Ising model on the breathing kagome lattice, with J₁, J₂ and Y

The infinite breathing kagome lattice has sites (0,0), (2,0), (0,2), repeated with periods (5,0) and (0,5), with metric R² = x² + xy + y². Each site has a spin σ = ±1, and H = Σ J σᵢσⱼ + Σ Y σᵢσⱼσₖσₗ, counting each pair once, with couplings labelled by symmetry class. Y acts on every image of the 4-site cluster (0,−3), (−3,0), (0,0), (2,0) (2 per site).

class | R² | example | pairs per site
1 | 4 | (0,0) to (2,0) | 1
2 | 9 | (−3,0) to (0,0) | 1

Bound the ground-state energy per site, E₀, for (J₁, J₂, Y) = (3, 1, 1), (5, −1, −1), (3, 1, −1) and (−3, 1, 1).

With spatial averages C = ⟨σᵢσⱼ⟩ and U = ⟨σᵢσⱼσₖσₗ⟩, the energy per site is E = J₁C₁ + J₂C₂ + 2YU. An inequality that holds in every state of a small cluster can be averaged over all the cluster's symmetry images. That makes it a linear constraint on these moments in any configuration, periodic or not. Below, a, b, c, … are the values on a cluster's sites, in order, and brackets give the classes of their pairs. Each step adds a constraint that the last optimum violates, and minimizes E again. The steps were picked from a wider search, with the final certificate known.

For (3, 1, 1), E = 3C₁ + C₂ + 2U. Term by term, E ≥ −6 at the moments (C₁, C₂, U) = (−1, −1, −1).
On the equilateral triangle a (0,0), b (2,0), c (0,2) [all pairs in class 1], ⟨(a+b+c)²⟩ = 3 + 6C₁ ≥ 1, as the sum is odd, so L₁ = 1 + 3C₁ ≥ 0. It was −2 at the last optimum; now linear programming gives E ≥ −4 at (−1/3, −1, −1).
On the equilateral triangle a (0,−3), b (−3,0), c (0,0) [all pairs in class 2], (a+b+c)² ≥ 1 gives L₂ = 1 + 3C₂ ≥ 0. It was −2; now E ≥ −10/3 at (−1/3, −1/3, −1).
On a (0,−3), b (−3,0), c (0,0), d (2,0), add these lines, whose means follow the arrows:
  cd → C₁
  ab → C₂
  abcd → U
Over 2⁴ states the least sum is −1, so L₃ = 1 + C₁ + C₂ + U ≥ 0. It was −2/3; now E ≥ −8/3 at (−1/3, 1/3, −1).
On a (0,−3), b (−3,0), c (0,0), d (2,0), e (0,2), add:
  de → C₁
  abcd + abce → 2U
Over 2⁵ states the least sum is −1, so L₄ = 1 + C₁ + 2U ≥ 0. It was −4/3; now E ≥ −2 at (−1/3, −1/3, −1/3).
The certificate is E + 2 = (2/3)L₁ + (1/3)L₂ + L₄, in which no term is negative. From above, a search of periodic cells suggests σ = −1 only where y ≡ 2 mod 5 (3-site cell). Per cell 2 of 3 and 2 of 3 pairs are antiparallel, which matches the optimum, so E₀ = −2.
Relative to the ordering energy (a uniformly random configuration’s energy minus this one’s), 2, the gap went 200%, 100%, 67%, 33%, 0, and dropping one constraint reopens it to 50% (L₁) or 33% (L₄). Dropping just L₂ costs nothing. For general couplings the multipliers are (J₁ − Y)/3 on L₁, J₂/3 on L₂ and Y on L₄. Varying Y alone, the proof holds for 0 ≤ Y ≤ 3. Below 0 the structure is beaten by σ = −1 only where 2x + y ≡ 0, 2, 5 mod 10 (6-site cell), with moments (−1/3, −1/3, 1/3).

For (5, −1, −1), E = 5C₁ − C₂ − 2U. With L₁ to L₄, E ≥ −14/3 at (−1/3, 1, 1).
On the sites of L₃, add:
  cd → C₁
  −ab → −C₂
  −abcd → −U
Over 2⁴ states the least sum is −1, so L₅ = 1 + C₁ − C₂ − U ≥ 0. It was −4/3; now E ≥ −10/3 at (−1/3, −1/3, 1).
On the sites of L₄, add:
  de → C₁
  −(abcd + abce) → −2U
Over 2⁵ states the least sum is −1, so L₆ = 1 + C₁ − 2U ≥ 0. It was −4/3; now E ≥ −8/3 at (−1/3, 1/3, 1/3).
The certificate is E + 8/3 = (7/6)L₁ + L₅ + (1/2)L₆. Take σ = +1 only where 2x + y ≡ 0, 7 mod 10 (6-site cell). Per cell 4 of 6 and 2 of 6 pairs are antiparallel, which matches the optimum, so E₀ = −8/3.
Relative to the ordering energy, 8/3, the gap went 75%, 25%, 0, and dropping one constraint reopens it to 88% (L₁), 25% (L₅) or 25% (L₆). The simpler choice of σ = −1 only where y ≡ 2 mod 5 (3-site cell) has moments (−1/3, −1/3, −1/3), so the certificate's nonzero terms are L₅ = 4/3 and L₆ = 4/3, and it lies 4/3 + (1/2)·(4/3) = 2 above the lower bound.

For (3, 1, −1), E = 3C₁ + C₂ − 2U. With L₁ to L₆, E ≥ −2 at (−1/3, −1/3, 1/3).
The certificate is E + 2 = (2/3)L₁ + (1/3)L₂ + L₆. Take σ = −1 only where 2x + y ≡ 0, 2, 5 mod 10 (6-site cell). Per cell 4 of 6 and 4 of 6 pairs are antiparallel, which matches the optimum, so E₀ = −2.
Relative to the ordering energy, 2, dropping one constraint reopens the gap to 50% (L₁), 33% (L₂) or 67% (L₆). As U = 1/3 + (1/6)L₁ − (1/2)L₆, any configuration within ε of E₀ has 1/3 − (1/2)ε ≤ U ≤ 1/3 + (1/4)ε.

For (−3, 1, 1), E = −3C₁ + C₂ + 2U. With L₁ to L₆, E ≥ −16/3 at (1, −1/3, −1).
On the sites of L₃, add:
  −cd → −C₁
  −ab → −C₂
  abcd → U
Over 2⁴ states the least sum is −1, so L₇ = 1 − C₁ − C₂ + U ≥ 0. It was −2/3; now E ≥ −4 at (1, −1/3, −1/3).
The certificate is E + 4 = L₂ + 2L₇ + (1 − C₁). Take σ = −1 only where y ≡ 0 mod 2 (6-site cell). Per cell 0 of 6 and 4 of 6 pairs are antiparallel, which matches the optimum, so E₀ = −4.
Relative to the ordering energy, 4, the gap went 33%, 0, and dropping one constraint reopens it to 50% (L₂) or 33% (L₇). For general couplings the multipliers are (J₂ + 2Y)/3 on L₂, 2Y on L₇ and −J₁ − 2Y on (1 − C₁). Varying J₂ alone, the proof holds for J₂ ≥ −2. Below −2 the structure is beaten by σ = +1 everywhere, with moments (1, 1, 1).

The searches whose results were kept took 0.5 s.